Lehmann's bounds on three ¹Σ⁺ levels of FHe⁹⁺ at R = 0.6 bohr

Two electrons move in the continuum around fixed nuclei: F and He are a distance R apart, where R = 0.6. In atomic units Ĥ = h₁ + h₂ + 1/r₁₂, with h = −∇²/2 − 9/r_F − 2/r_He. Energies omit the nuclear repulsion, 18/0.6 = 30. The point group is C∞v, of whose rotations about the z axis only multiples of 45° are used to sort the states. In the sector ¹Σ⁺ (totally symmetric), the levels are E₀ ≤ E₁ ≤ …, with each multiplet counted once. Enclose the lowest few together.

Energy bounds are rounded outwards (lower ones and ρ down, upper ones up), and certified gaps are rounded up. Heights above E₀ and their percentages come from the printed bounds.

The states of h below −5.2 are counted by the eigenvalues above 1 of its Birman–Schwinger kernel. Expanding that in 1300 Sturmians, with a bound on the rest, shows that eigenvalue number 15 is at most 0.894, so there are only 14: 6×σ + 3×π + δ. Gaussian orbitals |i⟩ approximate those, and 6×σ + 3×π + δ more, marked °, allow for correlation. Bounds on their residuals prove h ≥ Σ eᵢ|i⟩⟨i| − 5.2(1 − P), where P projects on all 28. These are the main ones used below, with their radius about the centre of charge, their mean inverse distance from each kind of centre (which shows where they sit) and their e:

orbital | √⟨r²⟩ | ⟨1/r_F⟩ | ⟨1/r_He⟩ | e
1σ | 0.220 | 8.99 | 1.68 | −43.850
2σ | 0.544 | 2.31 | 3.06 | −15.381
3σ | 0.710 | 2.33 | 1.06 | −12.210
4σ | 0.93 | 1.45 | 1.79 | −7.495
5σ | 1.2 | 1.10 | 1.23 | −6.702
6σ | 1.5 | 1.08 | 0.65 | −5.764
7σ° | 1.0 | 1.82 | 1.86 | −2.945

Without repulsion a configuration has its bare energy, the sum of its e. A state with an electron outside P is only known to lie above −43.850 − 5.2 = −49.050, a ceiling on every bound from these orbitals. Bazley's projection restores part of the repulsion: by Cauchy–Schwarz, 1/r₁₂ is at least the operator that is (Q r₁₂ Q)⁻¹ on a set Q of configurations and 0 elsewhere, so that replacement lowers every level.

Alone in Q, a configuration is lifted by 1/⟨r₁₂⟩, which is less than its true ⟨1/r₁₂⟩, while the others stay at their bare energies. The lowest few are:

sector | configuration | bare | ⟨r₁₂⟩ | bare + 1/⟨r₁₂⟩ | ⟨1/r₁₂⟩
¹Σ⁺ | (1σ)² | −43.850 − 43.850 = −87.700 | 0.2433 | −83.59 | 5.62
¹Σ⁺ | 1σ 2σ | −43.850 − 15.381 = −59.231 | 0.5776 | −57.50 | 2.31
¹Σ⁺ | 1σ 3σ | −43.850 − 12.210 = −56.060 | 0.6246 | −54.46 | 2.25
¹Σ⁺ | 1σ 4σ | −43.850 − 7.495 = −51.345 | 0.9167 | −50.25 | 1.45
¹Σ⁺ | 1σ 5σ | −43.850 − 6.702 = −50.552 | 1.203 | −49.72 | 1.09
¹Σ⁺ | 1σ 6σ | −43.850 − 5.764 = −49.614 | 1.356 | −48.88 | 1.05
¹Σ⁺ | 1σ 7σ° | −43.850 − 2.945 = −46.795 | 0.9050 | −45.69 | 1.81

That projection supplies a ρ ≤ Eₙ. Take the lowest n Ritz functions ψ of K correlated Gaussians, with upper bounds λ and residuals r = (Ĥ − λ)ψ. If their matrix of (Ĥ − x)(Ĥ − ρ) has k negative eigenvalues, then at least k levels lie between x and ρ, so Eₙ₋ₖ > x. That is Lehmann's bound. Even with half its kinetic energy, h is certified to stay above −87. So with T the electrons' kinetic energy and any s > 0, Ĥ + c ≥ (T + s)/2 for c = 174 + s/2. Dividing the product by Ĥ + c gives a weighted bound, in which (ρ + c)μ takes the place of ‖r‖² when x is near λ, for a certified μ ≥ 2⟨r|(T + s)⁻¹|r⟩. For comparison, "one by one" estimates the gap from applying that to single functions from the top down, each taking as its ρ the better of the result for the level above and Bazley's bound on it.

¹Σ⁺ has 12·13/2 (σ⊗σ) + 6·7/2 (π⊗π) + 2·3/2 (δ⊗δ) = 102 configurations. With Q made from the lowest orbitals:

orbitals | size of Q | E₀ ≥ | E₁ ≥ | E₂ ≥ | E₃ ≥
1 | 1 | −83.590 | −59.231 | −56.060 | −51.345
2 | 3 | −83.532 | −57.466 | −56.060 | −51.345
4 | 4 | −83.522 | −57.461 | −56.060 | −51.345
5 | 7 | −83.441 | −57.455 | −54.394 | −51.345
8 | 13 | −83.432 | −57.410 | −54.386 | −50.552
14 | 28 | −83.396 | −57.365 | −54.311 | −50.208
21 | 61 | −83.233 | −57.228 | −54.153 | −50.072
28 | 102 | −82.622 | −57.090 | −54.003 | −50.006

Take n = 3, ρ = −50.01, s = 50 and c = 199. In brackets is each Ritz value's gap to its weighted lower bound, with both rounded outwards:

K | λ₀ | λ₁ | λ₂ | seconds
12 | −82.046 (2.130) | −56.375 (23.983) | −53.519 (20.971) | 0.7
24 | −82.200 (0.315) | −56.926 (4.002) | −53.865 (4.033) | 1.4
48 | −82.223 (0.045) | −57.004 (0.540) | −53.923 (0.495) | 2.9
96 | −82.2270 (0.0038) | −57.015 (0.042) | −53.929 (0.044) | 7.6
192 | −82.22735 (0.00048) | −57.0164 (0.0046) | −53.9303 (0.0058) | 23
384 | −82.227385 (0.000041) | −57.01649 (0.00092) | −53.9303 (0.0013) | 88

At K = 384, the certified gaps compare with the estimates from the matrix's diagonal alone:

level | ‖r‖²/(ρ − λ) | unweighted gap | μ(ρ + c)/(ρ − λ) | weighted gap | one by one
E₀ | 33.6/32.217385 ≈ 1.0 | 1.1 | 8.61×10⁻⁶·148.99/32.217385 ≈ 4.0×10⁻⁵ | 0.000041 | 4.8×10⁻⁵
E₁ | 40.3/7.00649 ≈ 5.8 | 6.7 | 4.27×10⁻⁵·148.99/7.00649 ≈ 0.00091 | 0.00092 | 0.0020
E₂ | 38.1/3.9203 ≈ 9.7 | 8.9 | 3.05×10⁻⁵·148.99/3.9203 ≈ 0.0012 | 0.0013 | 0.0012

level | leading configurations (uncertified) | best enclosure | height above E₀
E₀ | (1σ)² over 99% | [−82.227426, −82.227385] | —
E₁ | 1σ 2σ 98% | [−57.01741, −57.01649] | [25.209975, 25.210936] (±0.0019%)
E₂ | 1σ 3σ 98% | [−53.9316, −53.9303] | [28.295785, 28.297126] (±0.0024%)